LiH³⁺ at a bond length of 0.4 in a spheroidal cavity and in an electric field: finding a lower bound with a short, complete proof

An electron moves around two fixed nuclei on the z axis: A, of charge 3, at z = −0.2, and B, of charge 1, at z = 0.2. Its distances are a from A and b from B. An electric field of 8 is parallel to z. A hard wall confines it to a + b ≤ 1.6. E is the ground-state energy. In atomic units, without the constant Coulomb energy between A and B,
  H = −∇²/2 + V, with V = −3/a − 1/b + 8z.
A large variational calculation gives a computed E, which guides the searches but is not used in the proofs. The task is to prove a lower bound without a basis set, and to find an upper bound.

Use the prolate spheroidal coordinates λ = 5(a + b)/2 and μ = 5(a − b)/2, and let p = λ² − μ², so that 1 ≤ λ ≤ 4, −1 ≤ μ ≤ 1 and V = −20λ/p + 10μ/p + 8λμ/5. The lowest state is unique and has no nodes, so it is a function of λ and μ. With Δ = ∇²,
  |∇λ|² = 25(λ² − 1)/p, |∇μ|² = 25(1 − μ²)/p, ∇λ·∇μ = 0, Δλ = 50λ/p, Δμ = −50μ/p.

The local energy of φ = exp(−S) is
  W = Hφ/φ = V + ΔS/2 − |∇S|²/2.
For any state ψ of this form, integration by parts gives ⟨ψ|H − W|ψ⟩ = ∫|∇ψ − ψ∇φ/φ|²/2 ≥ 0, so E ≥ inf W (Barta's inequality). Here S must be finite inside the region. It may have cusps, but no kink across a surface, which would add a delta function to W. To be checked by hand, the proof must be short, so allow at most 40 terms in the numerator of W minus a constant, as one fraction in λ and μ. Limits are for ε → 0⁺. Proved bounds are rounded outwards.

A beam search adds simple terms to S one at a time, within that limit, with constants sized from the variational calculation. At each step it keeps up to three forms of S, judged by their gap to the computed E and the length of the numerator, and in all it tries about 130. The steps below retrace the start of the winning form, and show in hindsight that all but the last fall short of the final bound. Each new term is compared with others that are picked afterwards, from those that do clearly worse, or from the best few of those that are too long for the search.

Start with S = αλ + βμ + γ ln(4 − λ), for which
  W = −25β²(1 − μ²)/(2p) + 5(5α − 4)λ/p + 5(2 − 5β)μ/p + 8λμ/5 − 25γλ/(p(4 − λ)) − 25γ(λ² − 1)/(2p(4 − λ)²) − 25(α − γ/(4 − λ))²(λ² − 1)/(2p).
A search over simple configurations finds a few that bound inf W from above.
  At λ = 1, μ = ε − 1 (at A), εW tends to C₁ = 25α/2 + 25β/2 − 25γ/6 − 15, which must not be negative.
  At λ = 1 + ε, μ = 1 (at B), εW tends to C₂ = 25α/2 − 25β/2 − 25γ/6 − 5, which must not be negative.
  At λ = 3, μ = −1 (on the axis, 0.40 from A), W is W₁ = −25α²/2 + 25αγ − 25γ²/2 + 75α/8 + 25β/8 − 175γ/8 − 271/20.
So inf W ≤ W₁ + 5C₁/8 + 7C₂/8 = −25α²/2 + 25αγ − 25γ²/2 + 225α/8 − 225γ/8 − 273/10 = −7347/640 − 25(8α − 8γ − 9)²/128. Whatever the coefficients, that is at most −11.4.

Some candidates for a term δf, with all the coefficients optimized (computed):
  f | terms in the numerator | best δ | inf W
  μ³ | 24 | no gain (meaning under about 1% of what is left to gain)
  ln(3 + λ²μ²) | 45 | −0.21 | −8.4
  λμ² | 24 | −0.091 | −7.8
  λμ | 18 | 0.16 | −7.4
  μ²/(1 + μ²) | 61 | −0.19 | −9.4
Another candidate within the limit, ln(5 + λ − μ), does better at this step. But the winning form has f = λμ, for which Δf = 0, so that S = αλ + βμ + γ ln(4 − λ) + δλμ.
The winning form has two more terms, ln(1.5 − μ) and ln(1 + λ), which raise inf W to about −6.33 (computed). But no short proof is found beyond this step, so stop here.
This step's optimum has α ≈ 0.578, β ≈ 0.397, γ ≈ −0.676 and δ ≈ 0.156. To leave room to round the coefficients, aim for E ≥ −7.6. No short proof of that is found, nor of E ≥ −8, so settle for E ≥ −9. The best bound proved along the way is E ≥ −6.7, with S = λ/2 + μ/2 − 3 ln(4 − λ)/4 + 3λμ/20 + ln(1.5 − μ)/10, but its proof is not short enough to check by hand.

Round the coefficients to fractions one at a time, optimizing the rest again. Repeat with larger denominators, and keep the shortest proof found. With S = 3λ/5 + 2μ/5 − 3 ln(4 − λ)/5 + λμ/6,
  ∂S/∂λ = 3/5 + μ/6 + 3/(5(4 − λ)) = (90 − 18λ + 20μ − 5λμ)/(30(4 − λ))
  ∂S/∂μ = 2/5 + λ/6
  ΔS = (30λ − 20μ + 30λ/(4 − λ) + 15(λ² − 1)/(4 − λ)²)/p
Multiply W + 9 by D = 360(4 − λ)²(λ² − μ²), which is positive, one part at a time:
  D(V + 9) = −115200λ + 57600μ + 109440λ² − 28800λμ − 51840μ² − 33120λ³ + 3600λ²μ + 25920λμ² + 3240λ⁴ + 9216λ³μ − 3240λ²μ² − 9216λμ³ − 4608λ⁴μ + 4608λ²μ³ + 576λ⁵μ − 576λ³μ³
  DΔS/2 = −2700 + 108000λ − 57600μ − 45900λ² + 28800λμ + 5400λ³ − 3600λ²μ
  D|∇S|²/2 = 5(90 − 18λ + 20μ − 5λμ)²(λ² − 1) + 5(1 − μ²)(12 + 5λ)²(4 − λ)²
    = −28980 + 20040λ − 18000μ + 36800λ² + 8100λμ − 13520μ² − 16600λ³ + 17100λ²μ − 2840λμ² + 1745λ⁴ − 8100λ³μ + 3955λ²μ² + 900λ⁴μ − 600λ³μ²
  N = D(W + 9) = 26280 − 27240λ + 18000μ + 26740λ² − 8100λμ − 38320μ² − 11120λ³ − 17100λ²μ + 28760λμ² + 1495λ⁴ + 17316λ³μ − 7195λ²μ² − 9216λμ³ − 5508λ⁴μ + 600λ³μ² + 4608λ²μ³ + 576λ⁵μ − 576λ³μ³
Put λ = 1 + 3w and μ = 1 − 2v, with 0 ≤ v ≤ 1 and 0 ≤ w ≤ 1. Then
  N = 85356v + 11394w − 126828v² − 105912vw + 66555w² + 41472v³ + 131832v²w − 97380vw² − 109944w³ + 41472v³w + 116820v²w² − 27864vw³ − 91773w⁴ − 207360v³w² − 121824v²w³ + 425736vw⁴ + 139968w⁵ + 124416v³w³ − 279936vw⁵
    = 30(1 − v)(121v + 300w³)(3 − 4w)² + 10w(1 − vw)(23 + 150w)(7 − 9w)² + 2vw(7 − 9w)²(71 + 550v² + 85vw) + 11000v(1 − 2w²)²(1 − v) + vw(1 − w)(600w² + 6651v³ + 80vw² + 19812w³ + 198v³w + 10v²w²) + 3678v²w²(1 − v) + (1 − v²)(94v + 13v² + 107v²w + 273w³ + 6974v²w² + 628vw³ + 3451v²w³) + v(1 − v)²(1 − w)(21605 + 20000v + 9662vw + 6896vw² + 32930vw³ + 8064vw⁴) + (1 − v)³(1 − w)(19987v + 117w + 16193vw + 22152w² + 1305w³ + 22385vw³ + 4032w⁴ + 6720vw⁴) + 7w + 9201v⁴w⁴ + 1344v⁴w⁵
In the final forms, every term is a product of squares and of factors that are nonnegative in the allowed ranges, so W ≥ −9 everywhere, and E ≥ −9.

For an upper bound, try ψ = P, with P equal to (4 − λ) times a polynomial. With the parameters optimized (computed), a constant polynomial gives −3.26.
For one more term in it, 10 candidates are tried. The best, and a few of those that do clearly worse, would give:
  μ: −4.79
  λμ²: −3.34
  λ²: −4.12
  λ²μ²: −3.47
Keep μ.
The other nine are tried for the next term, and are listed in the same way:
  λ²: −5.57
  λ²μ²: −4.86
  λμ: −4.80
  λ: −5.72
  λ³: −5.41
Keep λ.

Take S = 0 and P = (4 − λ)(5 − λ − 2μ). By the variational principle E ≤ ⟨WP² + |∇P|²/2⟩/⟨P²⟩, where ⟨X⟩ is the mean of X over the allowed region. Here
  W = V + ΔS/2 − |∇S|²/2 = (10(μ − 2λ) + 1.6λμp)/p
  P² = 400 − 360λ − 320μ + 121λ² + 224λμ + 64μ² − 18λ³ − 52λ²μ − 32λμ² + λ⁴ + 4λ³μ + 4λ²μ²
  |∇P|²/2 = −25(17 − 4λ − 36μ − 81λ² + 8λμ + 68μ² + 36λ³ + 36λ²μ − 32λμ² − 4λ⁴ − 8λ³μ)/(2p)
The volume element is proportional to λ² − μ², with μ from −1 to 1 and λ from 1 to 4. Every integrand is then a polynomial.
With the exact means, ⟨P²⟩ = 3681/280 and ⟨WP² + |∇P|²/2⟩ ≈ −74.85, which proves E ≤ −5.69.

Together, −9 ≤ E ≤ −5.69, a window of 3.31.